Choosing N-representability conditions beyond P, Q and G: 4 electrons in 5 orbitals of GeS at 3.55 Å

GeS, with its nuclei 3.55 Å apart along z. We keep 4 electrons in 5 localized RHF/def2-TZVP orbitals, and freeze the other 44. Filled in the mean field: 1 = σ(Ge–S), 2 = px(S). Empty: 3 = px(Ge), 4 = py(Ge), 5 = σ*(Ge–S).

H = Σ h_pq E_pq + ½ Σ (pq|rs)(E_pq E_rs − δ_qr E_ps), where E_pq = a_p†a_q + b_p†b_q, and a and b annihilate up and down electrons. Our bounds are for this finite model, defined by these rounded integrals, with h_pq = h_qp, (pq|rs) = (qp|rs) = (rs|pq) and all others zero. All energies are in millihartree.
h11 = −1029, h22 = −1195, h33 = −868, h44 = −868, h55 = −1151, h15 = 130, h23 = 12
(11|11) = 325, (11|22) = 204, (11|33) = 290, (11|44) = 290, (11|55) = 244, (22|22) = 456, (22|33) = 143, (22|44) = 142, (22|55) = 379, (33|33) = 361, (33|44) = 320, (33|55) = 179, (44|44) = 361, (44|55) = 179, (55|55) = 400
(12|12) = 5, (13|13) = 19, (14|14) = 19, (15|15) = 62, (23|23) = 2, (25|25) = 23, (34|34) = 21, (35|35) = 4, (45|45) = 4
(11|15) = 37, (11|23) = 6, (22|15) = −88, (22|23) = −21, (33|15) = 62, (33|23) = 11, (44|15) = 62, (44|23) = 9, (55|15) = −78, (55|23) = −13
(12|13) = 3, (12|25) = −9, (12|35) = 2, (13|35) = 9, (14|45) = 9, (15|23) = 9, (24|34) = 1, (25|35) = −2

How cheaply can we bound the energy E of the lowest singlet to within 1.5? The variational 2-RDM (two-electron reduced density matrix) lower bound, or bootstrap, is a semidefinite program. Its unknowns are the one- and two-body moments (expectation values), and it minimizes ⟨H⟩ under conditions that the true state meets. The moments that it finds, the minimizer, need not be those of any state. They can be taken real, and averaged over spin rotations and the changes of orbitals' signs that leave H unchanged. We start with the sum rules ⟨N⟩ = 4, ⟨E_pq N⟩ = 4⟨E_pq⟩ and ⟨S²⟩ = 0, and with ⟨O†O⟩ ≥ 0 for every O that removes two electrons (the P condition), adds two (Q) or moves one (G). At each step we try further conditions, going on to larger ones, up to a limit, if none gains much. We shortlist them by their results, and from that list keep the cheapest that meets the target, or else the cheapest that gains at least two thirds as much as the best.

For orbital 1, say, α1 = a1†a1, β1 = b1†b1, α1′ = 1 − α1, n1 = E11, m1 = 2 − n1, q1 = n1 − 1, S1 is its spin, and s1 projects on single occupation. A configuration lists the number of electrons in each orbital. The upper bound comes from a truncated configuration-interaction (CI) trial state, here CI in the configurations 11101, 21100, 22000, 12001, 01102 and 02002, at −2949.31. Its main configurations, with their weights rounded down, are 11101 60.3%, 21100 34.5%, 22000 2.9%, 12001 1.3%, 01102 0.66%, 02002 0.16%. We build several such states with the help of full CI, which is affordable here, and pick one with a small error. Full CI also guides the search, by showing how much is left to gain. Numbers are computed in floating point unless they are called proved. Proved bounds are rounded outwards. Unproved energies and gains can be off by 1 in their last digit, as we round them so that they add up. Working uses the printed numbers, an expectation value given without working uses the unrounded moments, and a 0 may be a small number rounded.

Step 1. P, Q and G give −2958.34, which leaves a gap of 9.03. We show a few of the moments, rounded, in units of 10⁻⁴. We mostly pick ones that differ a lot from the trial state's, or that a test below depends on.
moment | meaning | trial state | minimizer
q3 | excess electrons in px(Ge) | −448 | −1200
s3 | px(Ge) singly occupied | 9552 | 8714
m1n5 | holes in σ(Ge–S) times electrons in σ*(Ge–S) | 6501 | 7263
m1q2 | holes in σ(Ge–S) times excess electrons in px(S) | 171 | 772
q2n5 | excess electrons in px(S) times electrons in σ*(Ge–S) | 171 | 758
E51 | an electron from σ(Ge–S) to σ*(Ge–S) | −5239 | −5355
E32m2 | an electron from px(S) to px(Ge), times holes in px(S) | 0 | −830
Against the trial state, the minimizer changes the terms of H that move no electrons by +15.4. Among the others, it saves most on moving an electron from σ(Ge–S) to σ*(Ge–S) (−20.5).

Erdahl's T1 condition is ⟨O†O + OO†⟩ ≥ 0 for any sum O of products of three annihilators. The three-body terms cancel. T2 is like T1, but for products of a creator followed by two annihilators. The negative eigenvalues of the whole T1 matrix, over spin orbitals, add up to −2705 in those units, with most weight on products of the orbitals 122 (16%), 125 (12%), 135 (7%) and 235 (7%). Those of T2 add up to −15562, led by 2†35 (6%), 3†12 (6%), 2†15 (4%) and 1†25 (4%).

To find the numbered tests, we scan thousands of simple inequalities at the minimizer, and pick a few that it breaks, favouring short ones with a large estimated gain.

(1) This tests the amplitude for moving an electron from px(S) to px(Ge) with the T2 operators u = b5†a2b2, v = b5†b2a3 and w = b1†a2b3, writing (u,v) for ⟨u†v + vu†⟩.
(u,u) = ⟨α2β2β5′ + α2′β2′β5⟩ = ⟨½ + ½ q2 − ½ s2 − ½ q2n5⟩ = 610
(v,v) = ⟨β2α3β5′ + β2′α3′β5⟩ = ⟨¼ + ¼ q2 + ¼ q3 + ¼ q2q3 − ¼ q2n5 − ¼ q3n5 − ⅓ S2·S3 − ⅓ S2·S5 + ⅓ S3·S5⟩ = 3104
(w,w) = ⟨β1′α2β3 + β1α2′β3′⟩ = ⟨¼ − ¼ q2 − ¼ q3 + ¼ m1q2 + ¼ m1q3 + ¼ q2q3 + ⅓ S1·S2 − ⅓ S1·S3 − ⅓ S2·S3⟩ = 3135
(u,v) = ⟨−a3†a2β2 + a3†a2β5⟩ = ⟨−½ E32 + ½ E32m2 + ⅓ E32n5 + ⅙ E52E35⟩ = −1495
(u,w) = ⟨b3†b5†b2b1⟩ = ⟨⅙ E31E52 − ⅙ E51E32⟩ = 587
(v,w) = 0
For O = 5u + 2v − w, (O,O) = 25(610) + 4(3104) + 3135 + 20(−1495) − 10(587) − 4(0) = −4969, which is impossible. The trial state gives 1988. Mixing in 4969/6957 ≈ 71% of the trial state would repair it, so alone it can close at most that much of the gap.

(2) This tests the spins and occupations of σ(Ge–S), px(S) and σ*(Ge–S) with the T1 operators u = a1b2a5, v = a2b2a3 and w = a1a2b5.
(u,u) = ⟨α1β2α5 + α1′β2′α5′⟩ = ⟨¼ m1 + ¼ n5 − ¼ m1q2 − ¼ m1n5 + ¼ q2n5 − ⅓ S1·S2 + ⅓ S1·S5 − ⅓ S2·S5⟩ = ¼(6794) + ¼(6796) − ¼(772) − ¼(7263) + ¼(758) − ⅓(−1974) + ⅓(−4157) − ⅓(1397) ≈ 385
(v,v) = ⟨α2β2α3 + α2′β2′α3′⟩ = ⟨½ − ½ s2 + ½ q2q3⟩ = 5000 − ½(8950) + ½(−1056) = −3, which is already impossible
(w,w) = ⟨α1α2β5 + α1′α2′β5′⟩ = ⟨¼ m1 + ¼ n5 − ¼ m1q2 − ¼ m1n5 + ¼ q2n5 + ⅓ S1·S2 − ⅓ S1·S5 − ⅓ S2·S5⟩ = ¼(6794) + ¼(6796) − ¼(772) − ¼(7263) + ¼(758) + ⅓(−1974) − ⅓(−4157) − ⅓(1397) ≈ 1840
(u,v) = ⟨a1†a5†a3a2⟩ = ⟨⅙ E12E53 − ⅙ E52E13⟩ = ⅙(−860) − ⅙(−72) ≈ −131
(u,w) = ⟨−a2†b5†b2a5⟩ = ⟨⅔ S2·S5⟩ = ⅔(1397) ≈ 931
(v,w) = ⟨a1†b5†b2a3⟩ = ⟨⅙ E12E53 + ⅓ E52E13⟩ = ⅙(−860) + ⅓(−72) ≈ −167
For O = 4u + 3v − 2w, (O,O) = 16(385) + 9(−3) + 4(1840) + 24(−131) − 16(931) − 12(−167) = −2543, which is impossible. The trial state gives 1653.

T2′ extends T2 by letting each of its two squares add its own single annihilators, on any of the same orbitals, to O. Braces limit O to some orbitals. Three sets in braces give the orbitals for each of O's three factors. We can ask that a few orbitals have a positive reduced density matrix, with only the electron numbers and spins that the other orbitals can complete. Its higher moments are new unknowns, shared with any other condition on those orbitals.
A condition's cost is its number of Lagrange multipliers: one for an equation or inequality, and r(r + 1)/2 for each spin block with r rows, which makes 1000 for P, Q and G. Its least eigenvalue is that of its matrix at the current minimizer, in the moments' units, with a row for each distinct product of operators. Its gain is the rise in the bound when we add it and solve again. A density matrix has a row for each allowed state. Higher moments are chosen to make the least eigenvalue as large as possible, even where kept conditions share them.
To search for good orbitals for a type of condition, we estimate the gains of many choices, solve with up to three of the most promising, and list the best. Other candidates may just take the orbitals of a numbered test. In all we solve with 14 conditions, and list 7.
condition | cost | least eigenvalue | gain
(1) alone | 1 | – | 0.13
(2) with any coefficients | 6 | −96 | 0.06
T1 on {1,2,5} | 37 | −143 | 0.27
T2 on {1,2} | 39 | 436 | 0.00
density matrix of {1,2,5} | 91 | −39 | 4.97
T1 on {2,5}{1,2,5}{1,3,5} | 146 | −364 | 2.10
T2′ on {1,2,3}†{5}{2,5} | 159 | −122 | 1.22
We keep the density matrix of {1,2,5}, and the gap falls to 4.06.

Step 2.
moment | meaning | trial state | minimizer
n4 | electrons in py(Ge) | 0 | 587
q3 | excess electrons in px(Ge) | −448 | −1092
q2q3 | excess electrons in px(S) times excess electrons in px(Ge) | −448 | −602
S2·S4 | spin correlation of px(S) and py(Ge) | 0 | −381
E51E32 | electrons from σ(Ge–S) to σ*(Ge–S) and from px(S) to px(Ge) | −2210 | −4100

The negative eigenvalues of T1 add up to −1613, led by 122 (26%), 223 (14%), 125 (8%) and 235 (7%). Those of T2 add up to −9253, led by 2†15 (7%), 3†15 (6%), 3†12 (6%) and 2†35 (5%).

(3) X = −q2 − q3, or 2 less the electrons in px(S) and px(Ge), takes integer values, so X² ≥ X.
⟨X⟩ = ⟨−q2 − q3⟩ = −504 − (−1092) = 588
⟨X²⟩ = ⟨2 − s2 − s3 + 2 q2q3⟩ = 20000 − 9470 − 8890 + 2(−602) = 436
⟨½X(X − 1)⟩ = ½(436) − ½(588) = −76, which is impossible. The trial state gives 0.

(4) This tests the amplitude for moving two electrons from σ(Ge–S) and px(S) to px(Ge) and σ*(Ge–S) with the T2 operators u = b5†a2b2, v = b1†b2a3 and w = b5†a2b3.
(u,u) = ⟨α2β2β5′ + α2′β2′β5⟩ = ⟨½ + ½ q2 − ½ s2 − ½ q2n5⟩ = 382
(v,v) = ⟨β1′β2α3 + β1β2′α3′⟩ = ⟨¼ − ¼ q2 − ¼ q3 + ¼ m1q2 + ¼ m1q3 + ¼ q2q3 − ⅓ S1·S2 + ⅓ S1·S3 − ⅓ S2·S3⟩ = 5571
(w,w) = ⟨α2β3β5′ + α2′β3′β5⟩ = ⟨¼ + ¼ q2 + ¼ q3 + ¼ q2q3 − ¼ q2n5 − ¼ q3n5 − ⅓ S2·S3 + ⅓ S2·S5 − ⅓ S3·S5⟩ = 5444
(u,v) = ⟨a3†b5†b1a2⟩ = ⟨⅙ E31E52 + ⅓ E51E32⟩ = −1360
(u,w) = ⟨b3†b2α2 − b3†b2β5⟩ = ⟨½ E32 − ½ E32m2 − ⅙ E32n5 + ⅙ E52E35⟩ = 1211
(v,w) = 0
For O = 5u + v − w, (O,O) = 25(382) + 5571 + 5444 + 10(−1360) − 10(1211) − 2(0) = −5145, which is impossible. The trial state gives 2563. So alone it can close at most 5145/7708 ≈ 67% of the gap.

We solve with 10 conditions, and list 6.
condition | cost | least eigenvalue | gain
(4) alone | 1 | – | 0.45
(3) for every choice of orbitals | 10 | – | 0.02
density matrix of {2,3} | 15 | −9.5 | 0.02
T2 on {1,5}†{2}{2,3} | 24 | −261 | 0.65
T2 on {1,2} | 39 | 150 | 0.00
T1 on {1,2,5}{1,2,5}{2,3,5} | 163 | −274 | 1.11
We keep T1 on {1,2,5}{1,2,5}{2,3,5}, and the gap falls to 2.95.

Step 3.
moment | meaning | trial state | minimizer
q3 | excess electrons in px(Ge) | −448 | −752
s2 | px(S) singly occupied | 9552 | 9298
s3 | px(Ge) singly occupied | 9552 | 9220
E32 | an electron from px(S) to px(Ge) | 2638 | 2554
E51E32 | electrons from σ(Ge–S) to σ*(Ge–S) and from px(S) to px(Ge) | −2210 | −3799

The negative eigenvalues of T1 add up to −267, led by 122 (26%), 225 (21%), 133 (16%) and 335 (16%). Those of T2 add up to −1786, led by 2†13 (8%), 3†25 (8%), 3†12 (7%) and 2†35 (7%).

We solve with 19 conditions, and list 9.
condition | cost | least eigenvalue | gain
T2 on {1,5}†{2}{2,3} | 24 | −4.0 | 0.00
T1 on {1,4,5} | 37 | −1.3 | 0.00
T2 on {1,5}†{2,3}{2,3} | 39 | −65 | 0.12
T2 on {2,4} | 39 | −7.7 | 0.00
T1 on {2,3}{2,3}{1,3,5} | 58 | −64 | 0.17
density matrix of {2,4,5} | 91 | −0.95 | 0.01
T2′ on {1,5}†{2,3}{2,3} | 139 | −65 | 0.12
T1 on {1,2,3,5} | 220 | −65 | 0.19
density matrix of {1,2,3,5} | 475 | −8.5 | 1.88
The last addition has cut the gain of T2 on {1,5}†{2}{2,3} from 0.65 to 0.00. We keep the density matrix of {1,2,3,5}, and the gap falls to 1.07.

These three additions cost 729, and meet the target. Leaving out each addition in turn would lose 0.00, 0.00 and 1.88. So T1 on {1,2,5}{1,2,5}{2,3,5}, the costliest that the target can spare, could now be dropped, which would save 163 and leave a gap of 1.07. For comparison, P, Q and G would leave 6.77 with all of T1 at a cost of 875, or 4.53 with all of T2′ at a cost of 10455.

For the conditions that we kept, the Lagrange multipliers write H as a constant plus terms with nonnegative expectation values (a sum-of-squares certificate, too long to print). Rounding them and the trial state, checking in exact arithmetic and rounding the result outwards proves −2950.38 ≤ E ≤ −2949.30.
Evaluating the certificate in the trial state shows where the remaining gap is, rounded so as to add up: 0.04 in P, 0.03 in the density matrix of {1,2,5} and 1.00 in the density matrix of {1,2,3,5}. The other conditions have under 0.01 each. Full CI gives −2950.36, so 1.05 of the gap is the trial state's own error.